The hyperfine ground state of an organic radical with 24 nuclei

A spin 1/2, S₁, has H = Σ A S₁·I (model values, MHz) with 6 × ¹H (I = 1/2, A = 8), 3 × ¹H (I = 1/2, A = 3), 6 × ¹⁹F (I = 1/2, A = 2), 2 × ²H (I = 1, A = 1), 6 × ¹⁹F (I = 1/2, A = −6) and 1 × ¹³C (I = 1/2, A = −24). Bound the lowest energy E₀.

Bounds are rounded outwards (lower ones down, upper ones up), term by term in the sums for δ. Errors come from the printed bounds.

E₀ is at least the sum of the minima of H's parts, and for spins a ≤ b a dot product lies between −a(b+1) and ab. Nucleus by nucleus, E₀ ≥ −6×8×(1/2)×(1/2 + 1) − 3×3×(1/2)×(1/2 + 1) − 6×2×(1/2)×(1/2 + 1) − 2×1×(1/2)×(1 + 1) − 6×6×(1/2)×(1/2) − 24×(1/2)×(1/2) = −68.75.

Call the groups' total spins S₂ to S₇. A star of bonds has no sign problem, so by Perron–Frobenius the ground state has each at its largest size, K = 6×1/2 = 3 for S₂, 3×1/2 = 3/2 for S₃, 6×1/2 = 3 for S₄, 2×1 = 2 for S₅, 6×1/2 = 3 for S₆ and 1/2 for S₇. Lieb–Mattis gives its total spin, S = |3 + 3/2 + 3 + 2 − 3 − 1/2 − 1/2| = 11/2. The collinear state gives E₀ ≤ −(1/2)×(8×3 + 3×3/2 + 2×3 + 1×2 + 6×3 + 24×1/2) = −33.25, and group by group E₀ ≥ −8×(1/2)×(3 + 1) − 3×(1/2)×(3/2 + 1) − 2×(1/2)×(3 + 1) − 1×(1/2)×(2 + 1) − 6×(1/2)×3 − 24×(1/2)×(1/2) = −40.25.

Slice the couplings into nested layers, each with one coupling to a sum of spins S(…):
  5 S₁·S₂ ≥ −5×(1/2)×(3 + 1) = −10
  S₁·S(2,3) ≥ −1×(1/2)×(9/2 + 1) = −2.75
  S₁·S(2,3,4) ≥ −1×(1/2)×(15/2 + 1) = −4.25
  S₁·S(2,3,4,5) ≥ −1×(1/2)×(19/2 + 1) = −5.25
  −6 S₁·S₆ ≥ −6×(1/2)×3 = −9
  −24 S₁·S₇ ≥ −24×(1/2)×(1/2) = −6
So E₀ ≥ −37.25.

The negative couplings give at least −15, and the positive ones can be treated better. For spin 1/2 and A > 0 the ground state has every group up and the central spin down, mixed with single flip-flops. Its energy is −ΣAK/2 − δ, where the secular equation reads δ = Σ A²K/(2ΣAK + 2δ − A). Here 2ΣAK = 73 and A²K = 8²×3 = 192, 3²×3/2 = 13.5, 2²×3 = 12, 1²×2 = 2. The right side falls with δ, so upper and lower bounds alternate, starting from half the largest A:
  δ ≤ 4 gives δ ≥ 192/73 + 13.5/78 + 12/79 + 2/80 ≥ 2.63 + 0.173 + 0.151 + 0.025 = 2.979
  δ ≥ 2.979 gives δ ≤ 192/70.958 + 13.5/75.958 + 12/76.958 + 2/77.958 ≤ 2.706 + 0.178 + 0.156 + 0.026 = 3.066
  δ ≤ 3.066 gives δ ≥ 192/71.132 + 13.5/76.132 + 12/77.132 + 2/78.132 ≥ 2.6992 + 0.1773 + 0.1555 + 0.0255 = 3.0575
  δ ≥ 3.0575 gives δ ≤ 192/71.115 + 13.5/76.115 + 12/77.115 + 2/78.115 ≤ 2.6999 + 0.1774 + 0.1557 + 0.0257 = 3.0587
So E₀ ≥ −15 − (73/4 + 3.0587) = −36.3087.

From above, couple spins of sizes a and b to c (a ⊗ b → c), step by step. In a coupled state Sᵢ acts as gᵢS(X) (projection theorem), with g = 1 at first. Joining X to Y adds the energy G times the product S(X)·S(Y), where G = Σ A gᵢgⱼ over the bonds between them:
  Align S(1,6,7) to 4: g = 1/8 for spin 1/2 and 3/4 for spin 3, inner bonds −6×1.5 − 24×0.25 = −15.
  Align S(2,3,4) to 15/2: g = 1/5 for spin 3/2 and 2/5 for spin 3.
  S(1,6,7) with S(2,3,4), 4 ⊗ 15/2 → 7/2: product (15.75 − 20 − 63.75)/2 = −34, G = 8×(1/8)×(2/5) + 3×(1/8)×(1/5) + 2×(1/8)×(2/5) = 0.575, energy −19.55; g scales by (20 − 34)/15.75 = −8/9 and 17/9.
  S(1,2,3,4,6,7) with S₅, 7/2 ⊗ 2 → 11/2: product (35.75 − 15.75 − 6)/2 = 7, G = 1×(−1/9) = −1/9, energy −7/9.
So E₀ ≤ −15 − 19.55 − 7/9 = −6359/180, with S = 11/2.

Diagonalizing 1119 states certifies −36.027 ≤ E₀ ≤ −36.026 MHz. Measured from the upper end, and relative to the 2.776 that it gains below the collinear state, the errors are 1179% for nuclei, 152% for groups, 44% for layers, 10% for δ and 25% for the coupled state. At total Sᶻ = 11/2, ⟨Sᶻ⟩ ≈ −0.393 for S₁, 2.558 for S₂, 1.387 for S₃, 2.852 for S₄, 1.961 for S₅, −2.464 for S₆ and −0.400 for S₇, which add up to it apart from rounding.